The low levels of He₂H₈¹¹⁺ as a bicapped square antiprism

Nuclei 1–4 (charge 1) are at height z = 0.5, 0.7 from the z axis, at azimuths 0°, 90°, 180° and 270°; nuclei 5–8 (charge 1) are at height z = −0.5, 0.7 from the z axis, at azimuths 45°, 135°, 225° and 315°; nucleus 9 (charge 2) is at (0,0,1.7); nucleus 10 (charge 2) is at (0,0,−1.7). They are held fixed. An electron in ℝ³, at distances r₁, …, r₁₀ from them, has H = −½Δ − 1/r₁ − … − 1/r₈ − 2/r₉ − 2/r₁₀ in atomic units. Which levels lie below −4.805, and in what order?

Bounds are rounded outwards (lower ones down, upper ones up). Gaps come from the printed bounds.

The point group D₄d makes the sites within {1–8} and {9,10} equivalent. Its 7 symmetry sectors are named here by a function that belongs to each, about the centroid, (s) being the invariant one and φ the azimuth; (x,y), (xy) and (xz) are 2-fold. The second level of (s) is called 2(s). One s orbital on each of the 10 sites spans 2×(s), (x,y), 2×(z), (xy) and (xz), and the 30 p orbitals span 3×(s), 4×(x,y), 3×(z), 3×(xy), 4×(xz), (sin 4φ) and (z sin 4φ).

The table gives the distances Rᵢⱼ and, from their unrounded values, the potential of the other charges Zⱼ and ⟨H⟩ (rounded up) in each nucleus's own 1s orbital.
site | to 1–8 | to 9,10 | Σ Zⱼ/Rᵢⱼ | 1s energy
1 | 0.990 (×2), 1.13 (×2), 1.4, 1.63 (×2) | 1.39, 2.31 | 8.03 | −7.11
9 | 1.39 (×4), 2.31 (×4) | 3.4 | 5.20 | −7.15

By Birman–Schwinger, the levels below −(3.1)²/2 are as many as the eigenvalues above 3.1 of Σ ZᵢPᵢₙ/n, where Zᵢ is site i's charge and Pᵢₙ projects on its shell n of Sturmians (hydrogen orbitals with exponent 3.1) in the inner product of −½Δ + 4.805. Past shell N, replacing 1/n by 0 can only lower that count, and by 1/(N+1) only raise it. The larger count is finite once 12/(N+1) < 3.1, from N = 3 on. Interval arithmetic gives these numbers of levels in each sector, and of states in all:
N | (s) | (x,y) | (z) | (xy) | (xz) | others | states | time
2 | ≥1 | ≥0 | ≥0 | ≥0 | ≥0 | ≥0 | ≥1 | 6 ms
3 | 1–10 | 0–8 | 1–9 | 0–7 | 0–7 | 0–1 | 2–64 | 20 ms
4 | 2–4 | 1–2 | 1–3 | 0–1 | 0–1 | 0 | 5–15 | 20 ms
6 | 3 | 1 | 2 | 1 | 1 | 0 | 11 | 60 ms
So exactly 11 states, not counting spin, lie below −4.805.

Moving the exponent from 3.1 until a count changes encloses each level E.
level | N=4 (80 ms) | N=8 (0.3 s) | N=13 (3.0 s) | functions | last gap/(−E)
1(s) | [−9.64, −8.50] | [−9.461, −9.435] | [−9.4543, −9.4485] | 607 | 0.06%
2(s) | [−8.42, −5.09] | [−7.15, −6.79] | [−7.048, −6.981] | 607 | 1%
3(s) | [−5.68, −3.96] | [−5.282, −5.236] | [−5.2748, −5.2712] | 607 | 0.07%
1(x,y) | [−7.57, −6.03] | [−7.305, −7.260] | [−7.2955, −7.2887] | 1022 | 0.09%
1(z) | [−8.82, −6.62] | [−8.11, −7.99] | [−8.071, −8.047] | 607 | 0.3%
2(z) | [−7.50, −3.49] | [−6.21, −5.73] | [−6.082, −5.997] | 607 | 1%
1(xy) | [−5.67, −3.57] | [−5.216, −5.150] | [−5.2040, −5.1975] | 1019 | 0.1%
1(xz) | [−6.30, −3.99] | [−5.781, −5.688] | [−5.7669, −5.7589] | 1022 | 0.1%
Of 24 pairs of levels in different sectors, these columns order 9, 23 and 24. N = 13 proves 1(s) < 1(z) < 1(x,y) < 2(s) < 2(z) < 1(xz) < 3(s) < 1(xy).

The first excitation, to 1(z), costs between 1.37 and 1.41.

With all lengths times 0.5, N = 13 gives 1(s) in [−16.4858, −16.4810], 1(z) in [−12.623, −12.608], 1(x,y) in [−10.7666, −10.7628], 2(s) in [−9.492, −9.463], 2(z) in [−6.561, −6.548], 1(xz) in [−7.3124, −7.3090], 3(s) in [−7.4254, −7.4190] and 1(xy) in [−6.5304, −6.5287]. So on the way 2(z) crosses 1(xz), 2(z) crosses 3(s) and 1(xz) crosses 3(s).